Choosing moments to bound the energy of heptafulvene in the Hubbard model

The molecule is C₈H₈, with the SMILES C=C1C=CC=CC=C1. Its eight carbons, numbered in that order, have one π orbital each, and the eight bonds are 1–2–…–8 and 2–8. The Hamiltonian is H = −t Σ hᵢⱼ + U Σ nᵢ↑nᵢ↓, where hᵢⱼ = Σσ (c†ᵢσ cⱼσ + h.c.) hops along a bond. Here t = 1 and U = 6, so energies are in units of t.

E₀ is the lowest energy of this finite lattice model with eight π electrons. Which of 10 families of constraints raise a lower bound on it most cheaply?

Bounds are rounded outwards (lower ones down, upper ones up), and in the table of candidates, shares between 1.5% and 2% are rounded down. Unless stated otherwise, gaps and percentages come from the printed numbers.

The Hückel levels are −2.091, −1.443, −1.247, −0.216, 0.445, 0.776, 1.802 and 1.974, so eight free electrons close a shell below a gap of 0.661, at a total of −9.99. With the interaction, the best determinant found, which breaks spin symmetry with |n↑ − n↓| up to 0.94, gives E₀ ≤ −2.3041, and a Lanczos vector of spin 0 over 4900 determinants gives E₀ ≤ −3.2937. Their difference, 0.9896, serves as the correlation energy.

A ground state makes the matrix ⟨A†B⟩ positive semidefinite for A, B in any list of operators, and has ⟨A†(Σnᵢ − 8)⟩ = 0, so the least ⟨H⟩ under these conditions is a lower bound. The first list has 1, cᵢσ, nᵢ, nᵢ↑nᵢ↓, cᵢ↑cᵢ↓, the spins Sᵢ and their adjoints. Averaging over spin rotations and the symmetry (3↔8, 4↔7, 5↔6) leaves 119 unknown moments, and the bound is −9.8928. No state has the optimal moments found. They make atom 2 empty, single and double with probabilities p₀ = 0.000, p₁ = 1.000 and p₂ = 0.000, for which Cauchy–Schwarz limits √(⟨h₁₂⟩² + ⟨h₂₃⟩² + ⟨h₂₈⟩²) to √(8p₁)(√p₀ + √p₂) = 0.00, yet they have √(1.620² + 0.816² + 0.816²) = 1.99.

At atom 2 the equations of motion are
  [c₂↑, H] = −c₁↑ − c₃↑ − c₈↑ + 6n₂↓c₂↑,
  [n₂↓c₂↑, H] = 6n₂↓c₂↑ − (n₂↓c₁↑ − S⁻₂c₁↓ + c†₁↓c₂↑c₂↓) − (n₂↓c₃↑ − S⁻₂c₃↓ + c†₃↓c₂↑c₂↓) − (n₂↓c₈↑ − S⁻₂c₈↓ + c†₈↓c₂↑c₂↓).
They suggest some of these 10 candidates, each taken together with adjoints, spin-rotated images and i ↔ j:
- Hubbard operators: nᵢ↓cᵢ↑ on the 8 atoms
- bond hops: c†ᵢσ cⱼσ′ on the 8 bonds
- bond pairs: cᵢσ cⱼσ′ on the 8 bonds
- spin-dressed electrons: Sᶻᵢcⱼ↑ + S⁻ᵢcⱼ↓ on the 8 bonds
- charge-dressed electrons: nᵢcⱼ↑ on the 8 bonds
- pair-dressed holes: c†ⱼ↓cᵢ↑cᵢ↓ on the 8 bonds
- electron triples: cᵢ↑cᵢ↓cⱼ↑ on the 8 bonds
- spin twists: Sᵢ×Sⱼ on the 8 bonds
- distant spin dressings: Sᶻᵢcₖ↑ + S⁻ᵢcₖ↓ on the 9 pairs i, k two bonds apart
- three-site operators: the spin-½ parts of c†cc, one factor per atom, on the 9 connected triples

Each round tries every candidate left. The table gives the share of the remaining gap that it closes, and in brackets the moments that it adds. Of those that close at least 2% and a third of the round's largest share, the best per added moment is kept. A row ends when its family is kept. We stop after six rounds. Figures for sets whose bounds aren't printed use unrounded values.

candidate | round 1 | round 2 | round 3 | round 4 | round 5 | round 6
Hubbard operators | 86% (45)
bond hops | 85% (141) | 0.4% (132) | 11% (118) | 5% (136) | 1% (118) | 3% (44)
bond pairs | 68% (65) | 0% (56) | 0% (51) | 0% (51) | 0% (51) | 1% (17)
spin-dressed electrons | 0% (117) | 57% (151)
charge-dressed electrons | 71% (117) | 18% (151) | 3% (231) | 4% (231) | 3% (311) | 9% (462)
pair-dressed holes | 59% (108) | 6% (147) | 1% (227) | 2% (227) | 1.7% (306) | 4% (462)
electron triples | 0% (83) | 0% (73) | 0% (68) | 0% (68) | 0% (68) | 0.4% (35)
spin twists | 0% (15) | 0% (15) | 24% (15)
distant spin dressings | 0% (139) | 24% (176) | 46% (275) | 31% (275)
three-site operators | 0% (680) | 13% (829) | 36% (1127) | 16% (1127) | 11% (1397)

round | added | moments | largest block | seconds for the kept set | E₀ ≥ | gap/correlation energy
1 | Hubbard operators | 164 | 10 | 0.07 | −4.1981 | 91%
2 | spin-dressed electrons | 315 | 19 | 0.1 | −3.6857 | 40%
3 | spin twists | 330 | 19 | 0.2 | −3.5935 | 30%
4 | distant spin dressings | 605 | 28 | 0.6 | −3.5008 | 21%
5 | three-site operators | 2002 | 55 | 11 | −3.4774 | 19%
6 | bond hops | 2046 | 55 | 12 | −3.4714 | 18%

The spin-dressed electrons work together with the Hubbard operators: they raise the bound by under 0.001 in round 1, but by 0.5124 in round 2. Once the Hubbard operators are in, the gain from bond hops falls from 5.585 to 0.004. Leaving one family out of the final set multiplies its gap by 2.9 (Hubbard operators), 3.2 (spin-dressed electrons), 1.04 (spin twists), 1.33 (distant spin dressings), 1.15 (three-site operators) and 1.03 (bond hops).

Here are some uncertified moments of the optima found, beside the symmetry-averaged trial state's. Spin correlations are left out where the energy needn't fix them yet.

moment | round 1 | round 2 | round 6 | trial state
⟨n₁⟩ | 1.000 | 1.000 | 1.000 | 1.001
⟨n₂⟩ | 1.000 | 1.000 | 1.000 | 1.002
⟨n₃⟩ | 1.000 | 1.000 | 1.000 | 0.999
⟨n₁↑n₁↓⟩ | 0.031 | 0.033 | 0.036 | 0.042
⟨n₂↑n₂↓⟩ | 0.080 | 0.078 | 0.075 | 0.072
⟨n₃↑n₃↓⟩ | 0.056 | 0.058 | 0.057 | 0.056
⟨n₄↑n₄↓⟩ | 0.060 | 0.061 | 0.060 | 0.058
⟨n₅↑n₅↓⟩ | 0.059 | 0.060 | 0.059 | 0.057
⟨h₁₂⟩ | 0.905 | 0.857 | 0.849 | 0.997
⟨h₂₃⟩ | 0.797 | 0.710 | 0.651 | 0.500
⟨h₃₄⟩ | 0.905 | 0.891 | 0.896 | 0.994
⟨h₄₅⟩ | 0.885 | 0.778 | 0.714 | 0.533
⟨h₅₆⟩ | 0.890 | 0.877 | 0.876 | 0.983
⟨S₁·S₂⟩ | – | −0.467 | −0.432 | −0.561
⟨S₂·S₃⟩ | – | −0.336 | −0.253 | −0.151
⟨S₃·S₄⟩ | – | −0.481 | −0.464 | −0.554
⟨S₄·S₅⟩ | – | −0.386 | −0.319 | −0.181

The mean occupations per one-electron orbital, each rounded on its own, are:

level | round 1 | round 2 | round 6 | trial state
−2.091 | 1.814 | 1.722 | 1.697 | 1.690
−1.443 | 1.695 | 1.650 | 1.627 | 1.577
−1.247 | 1.642 | 1.618 | 1.599 | 1.557
−0.216 | 1.146 | 1.222 | 1.225 | 1.307
0.445 | 0.721 | 0.683 | 0.673 | 0.597
0.776 | 0.544 | 0.553 | 0.554 | 0.600
1.802 | 0.233 | 0.285 | 0.319 | 0.341
1.974 | 0.205 | 0.266 | 0.306 | 0.331

With the multipliers checked in interval arithmetic, the families kept give −3.4714 ≤ E₀ ≤ −3.2937. For other values of U, here is the bracket with the first list and Hubbard operators, and the share of it that one more family closes.

U | 1 | 2 | 4 | 8 | 16
E₀ ≤ | −8.129 | −6.601 | −4.498 | −2.567 | −1.337
E₀ ≥ | −8.283 | −7.052 | −5.328 | −3.425 | −1.909
bond hops | 0% | 0.1% | 0.2% | 0.4% | 0.2%
bond pairs | 0% | 0% | 0% | 0% | 0%
spin-dressed electrons | 56% | 57% | 55% | 59% | 63%
charge-dressed electrons | 16% | 15% | 17% | 18% | 16%
pair-dressed holes | 11% | 8% | 7% | 5% | 2%
electron triples | 0% | 0% | 0% | 0% | 0%
spin twists | 0% | 0% | 0% | 0% | 0%
distant spin dressings | 44% | 37% | 29% | 20% | 10%
three-site operators | 12% | 13% | 14% | 11% | 5%